Exactly solvable pieces for the SU(4) Heisenberg model on a bond-depleted triangular lattice, J = (1, 1, 3/4, 1/2)

SU(4) spins, each with four colours, sit on an infinite triangular lattice with 1/12 of its bonds removed. Its 2D cell has four sites (A1, A2, B1, B2), and B2(−1,1) is B2 shifted by (−1,1) cells. Each cell's eleven bonds form four symmetry classes:
class 1, J₁ = 1: A1–B1, A1–B2(−1,1), A2–B1(1,−1), A2–B2 (making squares)
class 2, J₂ = 1: A1–B1(1,0), A1–B2, A2–B1, A2–B2(−1,0) (making squares)
class 3, J₃ = 3/4: B1–B2(−1,0) (making dimers)
class 4, J₄ = 1/2: A1–A2, A1–A2(0,1) (making chains)
H = Σ J Pᵢⱼ counts each bond once, and Pᵢⱼ swaps two sites' colours. Bound the ground-state energy per site, e.

Decimal bounds are rounded outwards (lower ones down, upper ones up). Gaps and percentages come from the printed numbers.

Let pₖ be the mean of ⟨P⟩ over class k. The classes have 1, 1, 1/4 and 1/2 bonds per site, so e = p₁ + p₂ + (3/16)p₃ + (1/4)p₄. An operator inequality on a small piece, averaged over its symmetry copies, constrains p₁, p₂, p₃ and p₄ in any state. Minimizing e under such constraints gives a lower bound. A piece's sites are numbered as listed. The sum C of all swaps within a set equals Σ (column − row) over the boxes of its Young diagram, which has at most four rows, and subsets' diagrams combine by the Littlewood–Richardson rule. Diagrams are given by row lengths, in the order of the C terms.

Single bonds allow −1 ≤ p₁, p₂, p₃, p₄ ≤ 1, so e ≥ −39/16, with the optimum p = (−1, −1, −1, −1).

Stars.
(a) On the four-arm star {A1, B1, B2, B1(1,0), B2(−1,1)}, P₁₂+P₁₃+P₁₄+P₁₅ = C(1…5) − C(2…5) has minimum −3, at [2,1³] [2,1,1] (C = −5, −2), and next −2, for example at [2,2,1] [2,2] (C = −2, 0). Its bonds 1–2, 1–5 (class 1) and 1–3, 1–4 (class 2) give 2p₁ + 2p₂ ≥ −3, which the last optimum's −4 violates.
(b) On the five-arm star {B1, A1, A2, A1(−1,0), B2(−1,0), A2(−1,1)}, P₁₂+P₁₃+P₁₄+P₁₅+P₁₆ = C(1…6) − C(2…6) has minimum −3, at [2,2,1,1] [2,2,1] (C = −5, −2) and [3,1³] [3,1,1] (C = −3, 0), and next −2, for example at [3,2,1] [3,2] (C = 0, 2). Its bonds 1–2, 1–6 (class 1), 1–3, 1–4 (class 2) and 1–5 (class 3) give 2p₁ + 2p₂ + p₃ ≥ −3, which the last optimum's −5 violates.
(c) On the six-arm star {A1, A2, B1, B2, A2(0,1), B1(1,0), B2(−1,1)}, P₁₂+P₁₃+P₁₄+P₁₅+P₁₆+P₁₇ = C(1…7) − C(2…7) has minimum −3, at [2³,1] [2³] (C = −6, −3), [3,2,1,1] [3,2,1] (C = −3, 0) and [4,1³] [4,1,1] (C = 0, 3), and next −2. Its bonds 1–3, 1–7 (class 1), 1–4, 1–6 (class 2) and 1–2, 1–5 (class 4) give 2p₁ + 2p₂ + 2p₄ ≥ −3, which the last optimum's −6 violates.
By (a), (b) and (c), e = (3/16)(2p₁ + 2p₂) + (3/16)(2p₁ + 2p₂ + p₃) + (1/8)(2p₁ + 2p₂ + 2p₄) ≥ −9/16 − 9/16 − 3/8 = −3/2, now at p = (−1/2, −1, 0, 0).

Simplices gain nothing, as p = (−1/2, −1, 0, 0) still satisfies both inequalities kept for these pieces: p₁ + p₂ + p₄ ≥ −3, from equal weights on the triangle {A1, A2, B2}; and 2p₂ + p₃ ≥ −3, from equal weights on the triangle {A2, B1, B2(−1,0)}.

Complete multipartite pieces gain nothing, as p = (−1/2, −1, 0, 0) still satisfies all 4 inequalities kept for these pieces, which aren't listed here.

Pieces with weighted inner bonds gain nothing, as p = (−3/4, −3/4, 0, 0) has the same energy and satisfies the earlier ones and all 91 inequalities kept for these pieces, which aren't listed here.

Trial states give upper bounds.
A group of n sites, antisymmetrized in n colours, has P = −1 inside. Between groups of n and m sites with s colours in common, ⟨P⟩ = s/(nm).
Colour {A1, A2(0,1), B2(−1,1)} with 1,2,3, {A2, A1(0,−1), B1(1,−1)} with 1,3,4, {B1, A1(−1,0), B2(−1,0)} with 2,3,4 and {B2, A2(1,0), B1(1,0)} with 1,2,4, and repeat by (1,1) and (1,−2). Then p₁ = (2 × (−1) + 10 × 2/9)/12 = 1/54, p₂ = (6 × (−1) + 6 × 2/9)/12 = −7/18, p₃ = (2 × (−1) + 2/9)/3 = −16/27 and p₄ = (2 × (−1) + 4 × 2/9)/6 = −5/27, so e ≤ −19/36 < −0.5277.
Colour {A1, B2, A2(1,0), B1(1,0)} with 1,2,3,4, and repeat in every cell. Then p₁ = 1/4, p₂ = −1, p₃ = −1 and p₄ = 1/4, so e ≤ −7/8 = −0.875.
Random colours have e = 39/64, and the second state gains 95/64 on that.

Each row keeps the pieces above it, except in the last column. Gaps run from the exact fractions above to the −7/8 of the second state, relative to that gain.
pieces added | inequalities kept for these pieces (the strongest for each left side) | e ≥ | gap | e ≥ from these and single bonds
single bonds | 8 | −2.4375 | 105% | −2.4375
stars | 24 | −1.5000 | 42% | −1.5000
simplices | 2 | −1.5000 | 42% | −2.4375
complete multipartite pieces | 4 | −1.5000 | 42% | −2.4375
pieces with weighted inner bonds | 91 | −1.5000 | 42% | −2.4375
Of the inequalities kept in all rows together, 116 aren't printed above, as no bound in the table needs them.

So −1.5000 ≤ e ≤ −0.8750. The second state leaves slack 3/2 in (a), 1/2 in (b) and 2 in (c). Multiplied by 3/16, 3/16 and 1/8, that is 45%, 15% and 40% of the gap of 5/8. With e ≤ −7/8, single bonds and the lettered inequalities force p₁ ≤ 0.563; p₂ ≤ 0.563.

With unweighted pieces alone, the bound depends on the number of colours as follows:
colours | inequalities that decide | e ≥
2 | 2p₁ + 2p₂ ≥ −1 (four-arm star); 2p₁ + 2p₂ + p₃ ≥ −1 (five-arm star); p₁ + p₂ + p₄ ≥ 0 (triangle) | −3/8
3 | 2p₁ + 2p₂ ≥ −2 (four-arm star); 2p₁ + 2p₂ + p₃ ≥ −2 (five-arm star); 2p₁ + 2p₂ + 2p₄ ≥ −2 (six-arm star) | −1
4 | 2p₁ + 2p₂ ≥ −3 (four-arm star); 2p₁ + 2p₂ + p₃ ≥ −3 (five-arm star); 2p₁ + 2p₂ + 2p₄ ≥ −3 (six-arm star) | −3/2
5 | p₁ ≥ −1 (bond); p₂ ≥ −1 (bond); 2p₁ + 2p₂ + p₃ ≥ −4 (five-arm star); 2p₁ + 2p₂ + 2p₄ ≥ −4 (six-arm star) | −2
6 | p₁ ≥ −1 (bond); p₂ ≥ −1 (bond); p₃ ≥ −1 (bond); 2p₁ + 2p₂ + 2p₄ ≥ −5 (six-arm star) | −37/16
8 | p₁ ≥ −1 (bond); p₂ ≥ −1 (bond); p₃ ≥ −1 (bond); p₄ ≥ −1 (bond) | −39/16